Weighted clusters for the spin-1/2 XXZ model in a field on a four-coordinated tetragonal net, J = (1, 1), Δ = 2, h = 3

Spins 1/2 sit on an infinite four-coordinated tetragonal net. Its 3D cell has four sites (A1 to A4), and A4(0,0,−1) is A4 shifted by (0,0,−1) cells. Each cell's eight bonds form two symmetry classes:
class 1, J₁ = 1: A1–A2, A1–A4(0,0,−1), A2–A3, A3–A4 (making chains)
class 2, J₂ = 1: A1–A3(−1,0,1), A1–A3(−1,0,−1), A2–A4(0,1,1), A2–A4(0,1,−1) (making chains)
H = Σ J (SˣᵢSˣⱼ + SʸᵢSʸⱼ + Δ SᶻᵢSᶻⱼ) − h Σ Sᶻᵢ counts each bond once, with Δ = 2, h = 3 and ħ = 1. Bound the ground-state energy per site, e.

Bounds are rounded outwards (lower ones down, upper ones up), and a tiny safety margin can shift even round values. Unless stated otherwise, gaps and percentages come from the printed numbers.

Let t₁, t₂ be the means of ⟨SˣSˣ + SʸSʸ⟩ over each class, z₁, z₂ those of ⟨SᶻSᶻ⟩ over each class and m that of ⟨Sᶻ⟩ over the sites. Then e = t₁ + t₂ + 2z₁ + 2z₂ − 3m. Let each bond take the field 0.75 |J| from each end. One bond splits by its total Sᶻ, with levels −1, 0, −0.25, 1.25. Term by term, e ≥ −2 × 1 = −2.0000.

Any state bounds e from above. These repeat a unit along the given cell vectors, perhaps with commuting or disjoint gates on top, so that interval arithmetic can evaluate them on the infinite lattice.
optimized unit | repeated by | e ≤
eight unentangled spins | (1,1,0) (1,−1,−1) (0,0,1) | −1 + 10⁻⁶
eight spins with 16 commuting gates exp(−iθSᶻSᶻ), one a bond, in local axes | (1,1,0) (1,−1,−1) (0,0,1) | −1.0790
one 16-site and one 8-site cluster | (1,1,0) (1,−1,−1) (0,0,3) | −1.0445
one 16-site and one 8-site cluster joined by five 4-site and one 3-site gate | (1,1,0) (1,−1,0) (0,0,3) | −1.0728

For Anderson's cluster bound, spread one cell's total couplings, 4 for t₁, 4 for t₂, 8 for z₁, 8 for z₂ and −12 for m, over the matching terms in a cluster, to make an operator W. Averaged over its symmetry copies, ⟨W⟩ = 4e in the ground state, so e ≥ λ/4 for its lowest eigenvalue λ. The weights can be tuned, and other terms added with weights that cancel over equivalent places, since neither changes that average. These are six of 50 clusters tried with tuned weights, each the best trade-off of bound and simplicity in its size range, except IV, picked as a weaker contrast:
I, A1 with its four neighbours: A1, A2, A4(0,0,−1), A3(−1,0,1), A3(−1,0,−1)
II, a class-1 bond with its six neighbours: A1, A2, A3, A4(0,0,−1), A3(−1,0,1), A4(0,1,−1), A3(−1,0,−1), A4(0,1,1)
III, a class-1 bond with its six neighbours and two further sites: A1, A2, A3, A4(0,0,−1), A3(−1,0,1), A4(0,1,−1), A3(−1,0,−1), A4(0,1,1), A1(0,0,−2), A2(0,0,2)
IV, a decagon: A1, A2, A3, A4, A1(0,0,1), A3(−1,0,0), A4(−1,0,0), A1(−1,0,1), A2(−1,0,1), A3(−1,0,1)
V, a class-1 bond with its six neighbours and four further sites: A1, A2, A3, A4(0,0,−1), A3(−1,0,1), A4(0,1,−1), A3(−1,0,−1), A4(0,1,1), A1(0,0,2), A2(0,0,−2), A1(0,1,0), A2(−1,0,1)
VI, a class-1 bond with its six neighbours and six further sites: A1, A2, A3, A4(0,0,−1), A3(−1,0,1), A4(0,1,−1), A3(−1,0,−1), A4(0,1,1), A1(0,0,2), A2(0,0,−2), A1(0,0,−2), A2(0,0,2), A1(0,1,0), A2(−1,0,1)

The table has certified lower bounds on e, with the number of free weights in brackets. The gap is from a row's best bound to the best trial state's energy, relative to that energy's magnitude, 1.0790.
cluster | sites | bonds by class | equal weights | tuned weights | added pair terms | added three-site terms | gap | seconds
I | 5 | 2+2 | −2.0514 | −1.2554 (2) | none free | none free | 16% | 0.1
II | 8 | 3+4 | −1.7163 | −1.1947 (7) | −1.1823 (11) | −1.1693 (29) | 8.4% | 0.7
III | 10 | 3+6 | −1.5759 | −1.1862 (10) | −1.1698 (18) | −1.1414 (53) | 5.8% | 3
IV | 10 | 8+2 | −1.6651 | −1.4111 (4) | −1.4106 (6) | −1.4086 (14) | 31% | 1
V | 12 | 5+6 | −1.5421 | −1.1775 (13) | −1.1635 (27) | −1.1305 (98) | 4.8% | 47
VI | 14 | 7+8 | −1.3811 | −1.1715 (18) | −1.1571 (44) | not run | 7.2% | 36
On V, tuned weights close 79% of the gap from −1.5421, added pair terms 3.0% and added three-site terms 7.1%. The 8 sites of II beat the 10 of IV by 0.2393.

Number the sites of V from 1 to 12. Each row's terms share its weight evenly.
for | terms | equal weight | mean in a ground state of that W | tuned weight
t₁ | 1–2 | 0.8 | −0.365 | 2.02
t₁ | 1–4, 2–3 | 1.6 | −0.140 | 1.63
t₁ | 5–12, 6–11 | 1.6 | −0.303 | 0.35
t₂ | 1–5, 2–6 | 4/3 | −0.171 | 2.18
t₂ | 1–7, 2–8 | 4/3 | −0.105 | 1.51
t₂ | 5–9, 6–10 | 4/3 | −0.218 | 0.31
z₁ | 1–2 | 1.6 | −0.167 | 3.39
z₁ | 1–4, 2–3 | 3.2 | −0.020 | 3.41
z₁ | 5–12, 6–11 | 3.2 | −0.177 | 1.2
z₂ | 1–5, 2–6 | 8/3 | −0.080 | 3.74
z₂ | 1–7, 2–8 | 8/3 | −0.009 | 3.18
z₂ | 5–9, 6–10 | 8/3 | −0.141 | 1.08
m | 1, 2 | −2 | 0.008 | −6.51
m | 3, 4 | −2 | 0.451 | −1.27
m | 5, 6 | −2 | −0.208 | −2.23
m | 7, 8 | −2 | 0.473 | −1.13
m | 9, 10 | −2 | 0.425 | −0.4
m | 11, 12 | −2 | 0.352 | −0.46
Equal weights let m be −0.208 on site 5 but 0.473 on the equivalent site 7. Tuning gives these two terms the weights −1.1 and −0.57, and both means become 0.095 in a mixture of the tuned W's lowest states. For total Sᶻ = −2, −1, 0, 1, 2, W's lowest levels are −3.9599, −4.5379, −4.7100, −4.7003, −4.7097, and no other sector goes below the least of them. With these rounded weights, interval Cholesky factorization proves W ≥ −4.7101, so e ≥ −1.1776. The table's −1.1775 comes from a separate certificate, with the weights tuned to seven decimals.

That optimum still tells apart operators that the lattice makes equivalent. Added terms equalize the sets (a), (b) and (c) in turn, each the best of up to four tried, using eight of the 14 further free weights.
set | added terms | mean just before its turn | weight
(a) | SˣSˣ + SʸSʸ on 1–6, 2–5 | 0.070 | 0.02
(a) | SˣSˣ + SʸSʸ on 1–12, 2–11 | 0.066 | −0.42
(a) | SˣSˣ + SʸSʸ on 3–8, 4–7 | 0.116 | 0.42
(a) | SˣSˣ + SʸSʸ on 7–10, 8–9 | 0.089 | −0.02
(b) | Sᶻ₁Sᶻ₆, Sᶻ₂Sᶻ₅ | 0.123 | −0.1
(b) | Sᶻ₁Sᶻ₁₂, Sᶻ₂Sᶻ₁₁ | 0.111 | −0.45
(b) | Sᶻ₃Sᶻ₈, Sᶻ₄Sᶻ₇ | 0.161 | 0.54
(b) | Sᶻ₈Sᶻ₉, Sᶻ₇Sᶻ₁₀ | 0.137 | 0.01
(c) | SˣSˣ + SʸSʸ on 1–8, 2–7 | 0.070 | −0.37
(c) | SˣSˣ + SʸSʸ on 3–6, 4–5 | 0.089 | 0.2
(c) | SˣSˣ + SʸSʸ on 9–12, 10–11 | 0.104 | 0.17
The 18 earlier weights are now 1.91, 1.7, 0.39, 2.26, 1.42, 0.32, 3.44, 3.75, 0.81, 3.23, 3.88, 0.89, −6.57, −1.36, −1.98, −1.36, −0.34, −0.39. With this rounding, W ≥ −4.6736, so e ≥ −1.1684, a gain of 0.0092. With unrounded weights, the three steps bring 54%, 32% and 14% of the gain. The table's −1.1635 comes from a separate certificate, with all 27 free weights tuned to seven decimals.

The best lower bound is the table's entry for V with added three-site terms, whose certificate isn't printed. So −1.1305 ≤ e ≤ −1.0790, which is 0.0790 to 0.1305 below the unentangled state's −1. Diagonalizing 16 sites with periods (1,0,0) (0,1,2) (0,1,−2) gives an uncertified −1.0104, which the upper bound rules out for the infinite lattice.
uncertified mean | optimum of cluster V | best trial state | difference × coefficient in e
t₁ | −0.2063 | −0.0752 | 0.1311
t₂ | −0.2056 | −0.0752 | 0.1304
z₁ | −0.0746 | −0.2322 | −0.3152
z₂ | −0.0720 | −0.2322 | −0.3204
m | 0.1418 | 0.0000 | 0.4254
The last column adds up to 0.0513, which differs from cluster V's gap of 0.0515 owing to rounding.

Retuning cluster V, without added terms, at other values of h gives these bounds, beside some of its uncertified means:
h | e ≥ | m
0 | −1.1013 | 0.00
1 | −1.1059 | 0.01
2 | −1.1242 | 0.03
4 | −1.3471 | 0.23
5 | −1.6228 | 0.33
7 | −2.5001 | 0.50
Used as a trial state at another h, the original ground state has energy e + (−m)(h − 3), which can't be below that row's bound. Since e ≤ −1.0790, h = 4 gives m ≤ (−1.3471 + 1.0790)/(−1) ≤ 0.269 and h = 0 gives m ≥ (−1.1013 + 1.0790)/3 ≥ −0.008.